Inner projections for two particles in a three-dimensional trap, with van der Waals repulsion

Two particles in ℝ³ have H = ½(p₁² + p₂² + r₁² + r₂²) + V in oscillator units, with V = 100/r⁶ at distance r. E is the lowest level with relative angular momentum 2 (as for bosons) and an unexcited centre of mass.

Bounds are rounded outwards (lower ones down, upper ones up). Gaps come from the printed numbers.

Write the state as f(r) times the free r² exp(−r²/4). On f, H = 5 + K + V, and means ⟨…⟩ have the weight r⁶ exp(−r²/2). Here Krᵏ = k rᵏ − k(k + 5) rᵏ⁻², so Kr = −6/r + r and Kr² = −14 + 2r². Its levels are 0, 2, 4, … ⟨Krᵏ⟩ = 0 and ⟨r⟩ = μ = (16/5)√(2/π) ≈ 2.553231 give ⟨r⁻¹⟩ = (1/6)μ, ⟨r²⟩ = 7, ⟨r³⟩ = 8μ, ⟨r⁴⟩ = 63, ⟨r⁵⟩ = 80μ, ⟨r⁶⟩ = 693, ⟨r⁷⟩ = 960μ, ⟨r⁸⟩ = 9009, ⟨r⁹⟩ = 13440μ and ⟨r¹⁰⟩ = 135135.

Schwarz's inequality gives V ≥ |g⟩⟨g|/⟨g²/V⟩ for any g. Choosing g = (K − ε)f makes this weaker repulsion solvable: it lifts as many of K's levels above ε as the quadratic form G = ⟨fg⟩ + ⟨g²/V⟩ has negative directions. Try f = 1, with Kf = 0 and 1/V = r⁶/100:
⟨r⁶f²⟩ = ⟨r⁶⟩ = 693.
So G = (693/100)ε² − ε, negative from 0 to 0.144. Hence E − 5 ≥ 0.144.

At ε = 0.656, one level must be lifted:
f = 1 − 1.1r + 0.069r²
g = 6.6/r − 1.622 − 0.3784r + 0.092736r²
⟨fg⟩ ≈ −0.755787
⟨g²/V⟩ ≈ 0.755564.
G ≈ −0.000223 < 0, so E − 5 ≥ 0.656. Bazley's projection on 1, 2, 4, 8 and 16 of K's eigenfunctions gives 0.144, 0.335, 0.594, 0.6768 and 0.6791.

Building f from the first n of 1, r, r², …, with Rayleigh–Ritz in the same, encloses E − 5. Gaps are relative to V's shift of this level, about 0.681.
n | lower | upper | gap | time
2 | 0.51 | 0.86 | 51% | 9 ms
3 | 0.656 | 0.751 | 14% | 10 ms
4 | 0.669 | 0.696 | 4.0% | 10 ms
6 | 0.674 | 0.690 | 2.3% | 20 ms
8 | 0.6802 | 0.6824 | 0.32% | 30 ms
12 | 0.68098 | 0.68134 | 0.053% | 60 ms
16 | 0.681127 | 0.681210 | 0.012% | 0.11 s
24 | 0.6811715 | 0.6811750 | 0.00051% | 0.25 s
So 5.6811715 ≤ E ≤ 5.6811750.